Four spin-½ electrons on Haldane's sphere at 2l = 6 with softened Coulomb repulsion, total spin 0

N = 4 spin-½ electrons share the 7 orbitals of one Landau level on a sphere, a finite shell with l = 3. That is one flux quantum below the value 2l = (5/2) N − 3 of Halperin's singlet ν = 2/5 state. With n_m the number of pairs of angular momentum 2l − m (spin triplets for odd m, singlets otherwise), and Haldane's pseudopotentials V_m as coefficients,
H = 0.2968 n₀ + 0.2719 n₁ + 0.2546 n₂ + 0.2425 n₃ + 0.2344 n₄ + 0.2293 n₅ + 0.2269 n₆.
These are the rounded values for 1/√(r² + 9) (in units of e²/εℓ) in the n = 0 Landau level, with r the chord in magnetic lengths ℓ and radius √3. There is no neutralizing background. Bound the lowest energy E with total spin S = 0.

Bounds are rounded outwards (lower ones down, upper ones up), and the certificate's constant down. Gaps come from the printed numbers, and the shares of the excess are rounded to sum to 100%.

The 7 numbers n_m ≥ 0 sum to 6, of which S(S + 1)/2 + 3N(N − 2)/8 = 3 are triplets. Spread evenly over the pair states they give 1.5768, the mean energy of all 196 states with S = S_z = 0. The best S = 0 vector in 47 occupation states (30 ms) gives E ≤ 1.5004. Gaps to the upper bound are given as shares of the 0.0764 gained below that mean.

Minimizing ⟨H⟩ over mean n_m, under conditions that every state obeys, bounds E from below. The rank-k density multipole has the square G_k = 4 + 2 Σ R_k(m) n_m ≥ 0, where the 6j symbol in R_k(m) = 7(−1)^m{3 3 6−m; 3 3 k} makes it a polynomial in x = (6 − m)(7 − m)/24 − 1: R₁ = x, R₂ = (24 x² + x − 8)/15. The spin density gives G′_k = 12 + 2 (Σ_triplet − 3 Σ_singlet) R_k n_m ≥ 0.
With G₁ alone, the minimum 1.4913 has n₂ = 3 and n₃ = 3, where R₁ ≈ −0.167, −0.500 and G₁ = 0.
Each row gives the bound, and the multipole that its minimum violates most (relative to its constant term), both from unrounded n_m.
conditions | E ≥ | gap | worst multipole | time
G_k, k ≤ 1 | 1.4913 | 12% | all ≥ 0 | <1 ms
all G_k, G′_k | 1.4913 | 12% | all ≥ 0 | 1 ms
Onsager's choice, subtracting the potential's own multipole expansion, gives 1.4894 (gap 14%).

A rounded certificate for the full linear program subtracts
0.0173 G₁ − 0.0006 (triplets − 3)
from H, leaving the constant −0.07100 and pair energies ≥ 0.26035. So E ≥ 6·0.26035 − 0.07100 ≥ 1.4911. The best trial state's excess of 0.0093 over that sits, by unrounded values, in n₁ (84%) and n₆ (14%), with the other 2% in smaller terms. The unrounded certificate, which isn't printed, proves the stronger 1.4913.

For cubic O, O†O + OO† has no three-body part, so it constrains the n_m too. Its positivity for O = a†a†a† (T1: 13 blocks up to 2×2, 20 ms) leaves the bound as it is. Adding O = a†a†a (T2: 19 blocks up to 7×7, 60 ms) gives 1.4934 (gap 9.2%). In all, 1.4934 ≤ E ≤ 1.5004, with the lower bound from the run with T2, whose own certificate isn't printed.

The mean n_m at each optimum, and the structure factor from all the unrounded n_m (uncertified):
m | x | spread evenly | linear program | + T1, T2 | best trial
0 | 0.75 | 1.39 | 0 | 0.00 | 0.002
1 | 0.25 | 1.57 | 0 | 0.51 | 2.21
2 | −0.17 | 0.96 | 3.00 | 2.57 | 0.73
3 | −0.50 | 1.00 | 3.00 | 2.18 | 0.66
4 | −0.75 | 0.54 | 0 | 0.43 | 1.13
5 | −0.92 | 0.43 | 0 | 0.31 | 0.13
6 | −1.00 | 0.11 | 0 | 0.00 | 1.14
G_k/4 for k = 1, …, 6, linear program: 0, 0, 2.00, 1.48, 0.64, 0.82.
+ T1, T2: 0.00, 0.25, 1.59, 1.30, 0.90, 0.85.
Best trial: 0.00, 1.10, 0.17, 1.14, 0.54, 1.71.

The same conditions, spin by spin:
S | E ≥ | E ≤
0 | 1.4934 | 1.5004
1 | 1.4937 | 1.4983
2 | 1.4955 | 1.4956
No spin is excluded for the ground state. A Zeeman term −B S_z forces S = 2 when B > 0.0019.